A two-dimensional donor with Rashba and Dresselhaus couplings, in a Zeeman field

In effective atomic units, H = ½p² + 0.75σ_xp_y − 0.25σ_yp_x − 0.25σ_z − 1/r, with Pauli matrices σ. The Rashba and Dresselhaus constants are 0.5 and 0.25, with x along [110]. Enclose E, the lowest level with J_z = L_z + σ_z/2 ≡ 1/2 mod 2, in the 2D continuum.

Bounds, including intermediate ones, are rounded outwards (lower ones down, upper ones up), and each ε up to which W ≥ 0 is proved is rounded down. Gaps and percentages come from the printed numbers.

Without the attraction, H₀ has the lowest band ½p² − √((0.75p_y)² + (0.25p_x)² + 0.25²). At its minimum the spin makes an angle with the field whose cosine is 4/9, and the energy is E₀ = −0.75²/2 − 0.25²/1.125 = −97/288.

Absorbing the coupling into a matrix gauge field costs at most (0.0625 + 0.5625)/2, so the diamagnetic inequality gives E ≥ −2 − 0.3125 − 0.25 = −2.5625. Giving 0.36p² to the attraction puts its lowest level in this sector, n = 1/2, at −2/0.72. Then the band of H₀ − 0.36p² starts at −0.75²/0.56 − 0.28·0.25²/1.125 ≥ −1.021. Together, E ≥ −3.799. From above, the trial function e^(−λr) with n, m, spin = 1/2, 0, ↑ has ⟨H⟩ = 0.5λ² − 2λ − 0.25, and λ = 2 gives E ≤ −2.25.

To prove E ≥ ε, show that H − ε has no negative eigenvalue. For a share t of the kinetic energy, write H − ε = [t(p² + λ²)/2 − 1/r] + W. The bracket is diagonal in the Sturmians, which are Coulomb functions with the common exponent λ and ⟨1/r⟩ = 1. Its entries are tλn − 1, with n = radial nodes + |m| + ½, so only the first few are negative. If W ≥ 0, then W ≥ WP(PWP)⁻¹PW for any projector P (Aronszajn), and with P on a few Sturmians that leaves a finite matrix. For one function φ, with w = ⟨s, Wφ⟩ on each Sturmian s, the determinant changes sign, so that one negative eigenvalue is lifted, if ⟨φ, Wφ⟩ + Σw²/(tλn − 1) < 0. Sturmians left out of a table have w = 0.

Take t = 0.69, λ = 2.2 and ε = −2.63. Then the band of H₀ − 0.345p² starts at −0.75²/0.62 − 0.31·0.25²/1.125 ≥ −0.92449. That is at least ε + tλ²/2 = −0.9602, so W ≥ 0. For the single Sturmian φ with n, m, spin = 1/2, 0, ↑,
  Wφ = [0.341/r + 0.21 + 0.75σ_xp_y − 0.25σ_yp_x − 0.25σ_z]φ.
The table has each operator's element between s and φ at λ = 1. By scaling, w is their sum with the weights 0.21/2.2 ≈ 0.0954545, 0.75, −0.25 and −0.25/2.2 ≈ −0.113636, plus 0.341 for s = φ.
s (n, m, spin) | overlap | σ_xp_y | σ_yp_x | σ_z | w | tλn − 1 | w²/(tλn − 1)
1/2, 0, ↑ | 1/2 | 0 | 0 | 1/2 | 0.3319 | −0.241 | −0.4571
3/2, 0, ↑ | −1/2 | 0 | 0 | −1/2 | 0.009091 | 1.277 | 6.5e-5
3/2, 1, ↓ | 0 | √2/4 | −√2/4 | 0 | 0.3536 | 1.277 | 0.09791
3/2, −1, ↓ | 0 | −√2/4 | −√2/4 | 0 | −0.1768 | 1.277 | 0.02448
The last column and ⟨φ, Wφ⟩ = 0.3319 add up to −0.0027 < 0. That lifts the bracket's only negative entry, so E ≥ −2.63.

A mixture φ = Σ c·s does better, at t = 0.58, λ = 2.5 and ε = −2.53. Then the band of H₀ − 0.29p² starts at −0.75²/0.84 − 0.42·0.25²/1.125 ≥ −0.69298. That covers ε + tλ²/2 = −0.7175. With ⟨X⟩ for ⟨s, Xφ⟩ at λ = 2.5,
  w = ⟨s, Wφ⟩ = 1.05·n·c − 0.595⟨1⟩ + 0.75⟨σ_xp_y⟩ − 0.25⟨σ_yp_x⟩ − 0.25⟨σ_z⟩.
s (n, m, spin) | c | ⟨1⟩ | ⟨σ_xp_y⟩ | ⟨σ_yp_x⟩ | ⟨σ_z⟩ | w | tλn − 1 | w²/(tλn − 1)
1/2, 0, ↑ | 15 | 3.200 | −1.061 | 0.3536 | 3.200 | 4.287 | −0.275 | −66.83
3/2, 0, ↑ | −1 | −3.600 | 0 | 0 | −3.600 | 1.467 | 1.175 | 1.832
3/2, 1, ↓ | −2 | −1.200 | 5.303 | −5.303 | 1.200 | 2.567 | 1.175 | 5.608
3/2, −1, ↓ | 1 | 0.6000 | −5.303 | −5.303 | −0.6000 | −1.284 | 1.175 | 1.403
5/2, 0, ↑ | 0 | 0.40000 | 1.0607 | −0.35355 | 0.40000 | 0.5459 | 2.625 | 0.11
5/2, 1, ↓ | 0 | 0.6928 | −0.6124 | 0.6124 | −0.6928 | −0.8514 | 2.625 | 0.28
5/2, −1, ↓ | 0 | −0.3464 | 0.6124 | 0.6124 | 0.3464 | 0.4257 | 2.625 | 0.069
5/2, 2, ↑ | 0 | 0 | −1.732 | −1.732 | 0 | −0.8660 | 2.625 | 0.29
5/2, −2, ↑ | 0 | 0 | −0.8660 | 0.8660 | 0 | −0.8660 | 2.625 | 0.29
Here Σ cw = 56.42 and the last column sums to −56.95. Their total is negative, so E ≥ −2.53.

Now P takes all Sturmians with n ≤ N. The upper bound is Rayleigh–Ritz's in the same shells, with its own λ, and both are checked in interval arithmetic.
N | functions | λ | t | lower | upper | gap/binding | seconds, given λ
1/2 | 1 | 2.3 | 0.66 | −2.63 | −2.25 | 0.17 | 0.009
3/2 | 4 | 2.2 | 0.67 | −2.5190 | −2.505 | 0.0064 | 0.009
5/2 | 9 | 2.2 | 0.67 | −2.51615 | −2.51549 | 3.0e-4 | 0.009
9/2 | 25 | 2.2 | 0.67 | −2.51600560 | −2.51600479 | 3.7e-7 | 0.01
The binding energy obeys 2.17919923 ≤ E₀ − E ≤ 2.17920005, and relative gaps use its lower end. The earlier lower bounds fall short of the best upper one by 2.1% (diamagnetic inequality), 59% (shared kinetic energy), 5.2% (one-function projection) and 0.64% (mixture).

Perturbation theory from −2 adds −0.25 at first order, and −0.3125 (|m| = 1) at second order. Its total, −2.5625, is below the best lower bound by 2.1% of the binding energy.

At N = 5/2 and λ = 2.2, a small t leaves more Sturmians with tλn < 1, and a large t makes W ≥ 0 fail sooner:
t | 1/(tλ) | W ≥ 0 is proved up to ε = | lower
0.07 | 6.49 | −0.524 | none found
0.2 | 2.27 | −0.881 | −2.5216
0.4 | 1.14 | −1.471 | −2.51700
0.67 | 0.678 | −2.493 | −2.51615
0.83 | 0.548 | −3.673 | −3.68

The best Ritz function's moments (uncertified), with the first trial's in brackets, are ⟨1/r⟩ ≈ 4.07 (4.00), ⟨r⟩ ≈ 0.487 (0.500), ⟨σ_xp_y⟩ ≈ −0.651 (0), ⟨σ_yp_x⟩ ≈ 0.187 (0) and ⟨σ_z⟩ ≈ 0.858 (1.00). The weights of abs(m) = 0, 1 and 2 are 0.9270, 0.0708 and 0.0022.

Other levels, bounded the same way:
sector | level | lower | upper | level − E ≥ | ≤
J_z ≡ −1/2 mod 2 | 1 | −2.1134 | −2.1133 | 0.4026 | 0.4028

Varying the Zeeman field:
Zeeman field | E₀ | binding at least | at most
0 | −9/32 | 2.0257 | 2.0258
0.125 | −85/288 | 2.1148 | 2.1149
0.25 | −97/288 | 2.1791 | 2.1793
0.5 | −145/288 | 2.2313 | 2.2314
1 | −1 | 2.1907 | 2.1908
So the binding energy isn't monotonic in it.